Second-order bounds on the electric field gradient at S in SH⁻

SH⁻ has a bond of 1.35 Å, with z pointing from S to H. Ĥ is the Coulomb Hamiltonian of 8 electrons (10 more are frozen) in 9 orbitals: 4σ² 5σ² 2π⁴ of Hartree–Fock (RHF) in aug-cc-pVDZ, and the span of their 5 most occupied MP2 natural virtuals. Its rounded integrals define a finite-basis problem, not the continuum one. Energies are in Eh, with totals counted from E(RHF) = −398.134 Eh. The Fock levels are 4σ −0.645 (81% on S), 5σ −0.253 (66% on S), 2π −0.095 (100% on S), 6σ 0.603 (56% on S), 3π 0.704 and 1δ 0.845. Percentages are uncertified weights of orbitals on atoms and, below, of vectors in excitations i → a of the RHF determinant (only the largest are listed).

ψ is the lowest of 1380 ¹A₁ states (in C₂v), and A is the electric field gradient at S, Σq(3z² − r²)/r⁵ over all other charges q, about that nucleus (in a.u.). Operators are projected on these states. Enclose ⟨A⟩ in ψ with a width quadratic in the error of the trial states φ: configuration interaction with at most a given number of unpaired electrons, the seniority. A sharp floor under the second level may be used. Bounds are rounded outwards. Widths are taken from the printed bounds; other table entries, intermediate steps and diagnostics use unrounded values.

As exceptions, shares of the width and ratios quoted in the text come from the printed numbers. The bound s on the sine of φ's angle to ψ is rounded up.

The one-electron matrix of A has the rounded eigenvalues −4.87, −0.14, −0.004 (×2), 0.06, 0.11 (×2), 2.97 (×2), and the nuclei and frozen electrons add 0.26. Filling the unrounded ones from either end with 4 pairs gives A₋ = −9.8 ≤ A ≤ A₊ = 12.6. The second ¹A₁ level (95% 2π → 3π), rounded down, is β = 0.415. A verified Cholesky factorization of Ĥ − β plus a rank-one term proves that only ψ lies below it (this step needs the whole matrix, and is not timed below). Let E and a be the means in φ, r = (Ĥ − E)φ, σ = ‖r‖ and f = (A − a)φ. By Temple and Eckart, the sine of φ's angle to ψ is at most s = σ/√(σ² + (β − E)²).

For x ⊥ φ, subtracting [Ĥ, |x⟩⟨φ| − |φ⟩⟨x|] from A leaves ⟨A⟩ unchanged since ψ is an eigenstate (the hypervirial theorem). In φ, the mean becomes a′ = a − 2⟨r, x⟩ and the spread ρ = ‖f − Kx‖, where K is Ĥ − E projected off φ. Splitting ψ along and across φ then puts ⟨A⟩ between a′ ∓ 2sρ + s²(A∓ − a′ ∓ 2σ‖x‖), and solving Kx ≈ f removes the term linear in s.

Seniority 4 has E = −0.0851 and σ = 0.03533, so s = 0.03533/√(0.03533² + 0.5001²) ≈ 0.0705. It has a = 1.750, ‖f‖ = 4.423 and ⟨r, f⟩ = 0.000629. On f, K has mean 0.59118 and root mean square 0.63101, so the best multiple is x = (0.59118/0.63101²) f = 1.48 f, with ρ = 4.423×√(1 − (0.59118/0.63101)²) ≈ 1.55. With x minimizing ρ among m vectors f, Kf, …:
m | ms | ρ | ‖x‖ | a′ | 2sρ | lower | upper
0 | – | 4.42 | 0 | 1.750 | 0.623 | 1.0 | 2.5
1 | 9 | 1.55 | 6.57 | 1.748 | 0.218 | 1.47 | 2.03
2 | 18 | 0.415 | 7.86 | 1.744 | 0.0584 | 1.62 | 1.86
4 | 30 | 0.0734 | 7.99 | 1.746 | 0.0104 | 1.67 | 1.82
8 | 47 | 0.00424 | 8.00 | 1.746 | 0.000597 | 1.68 | 1.81
16 | 72 | 1.37×10⁻⁵ | 8.00 | 1.746 | 1.94×10⁻⁶ | 1.68 | 1.81

At m = 8 the bounds are 1.746 − 0.000597 − 0.00497×(11.55 + 0.56) and 1.746 + 0.000597 + 0.00497×(10.85 + 0.56). The two terms in ρ are then 0.92% of the width, against 83% at m = 0. The last x is 53% 5σ → 6σ and 42% 2π → 3π, and its largest contributions to a′ − a are −0.0064 (4σ 5σ 2π → 6σ 3π 1δ), 0.0037 (5σ 2π² → 6σ 1δ²) and −0.0015 (4σ 2π² → 6σ 1δ²).

Diagonalization gives 1.7452, from which these errors are counted. Each row uses the first m within 15% of its best width, and the last column divides its width by 0.216, the distance from RHF's 1.961 to the uncertified true 1.745 (A₋ or A₊ marks a bound no better than that):
φ | dimension | σ | s | error of a | of the last a′ | width at m = 0 | m used | lower | upper | relative width
RHF | 1 | 0.365 | 0.661 | 0.22 | 0.024 | 22 | 2 | −8 | 11 | 88
seniority 0 | 126 | 0.257 | 0.492 | 0.17 | 0.024 | 14 | 4 | −2.2 | 5.6 | 36
seniority 2 | 406 | 0.243 | 0.468 | 0.096 | 0.020 | 14 | 4 | −1.8 | 5.1 | 32
seniority 4 | 1006 | 0.0353 | 0.0705 | 0.0050 | 0.00033 | 1.5 | 8 | 1.68 | 1.81 | 0.60
seniority 6 | 1366 | 0.00552 | 0.0111 | 0.00023 | 1.2×10⁻⁶ | 0.21 | 8 | 1.7436 | 1.7466 | 0.014

From seniority 0 to seniority 6, s falls 44-fold, the plain width 67-fold and the corrected one 2600-fold. The RHF value, 1.96134, is first excluded by seniority 4, and seniority 6 proves that correlation in this space lowers ⟨A⟩ by 0.2147 to 0.2178 a.u. ⟨A⟩ is positive, as seniority 4 is the first to prove. Of the uncertified shift, −0.216, changes of occupation (chiefly 5σ −0.034, 2π −0.074, 6σ +0.033, 3π +0.040 and 1δ +0.039) supply −0.070. The other −0.146 is off-diagonal, A_pq times the density matrix, with its largest terms from 5σ–6σ (2×2.36×(−0.0175) ≈ −0.083) and 2π–3π (4×1.49×(−0.00937) ≈ −0.056).

Changing S–H from 1.35 Å, with new orbitals, seniority 6 gives:
S–H | RHF | range | s | m | ρ | a′ | lower | upper
1.20 Å | 1.33 | [−9.1, 12.5] | 0.0094 | 8 | 0.0023 | 1.1695 | 1.1685 | 1.1706
1.60 Å | 2.91 | [−10.1, 13] | 0.014 | 8 | 0.0047 | 2.5801 | 2.5775 | 2.5822
1.80 Å | 3.6 | [−9.7, 13.2] | 0.016 | 8 | 0.0069 | 3.1228 | 3.1194 | 3.1255
2.20 Å | 4.76 | [−8.5, 13.8] | 0.019 | 16 | 0.00030 | 3.8654 | 3.8612 | 3.8687

So ⟨A⟩ rises at each step from 1.20 Å to 2.20 Å.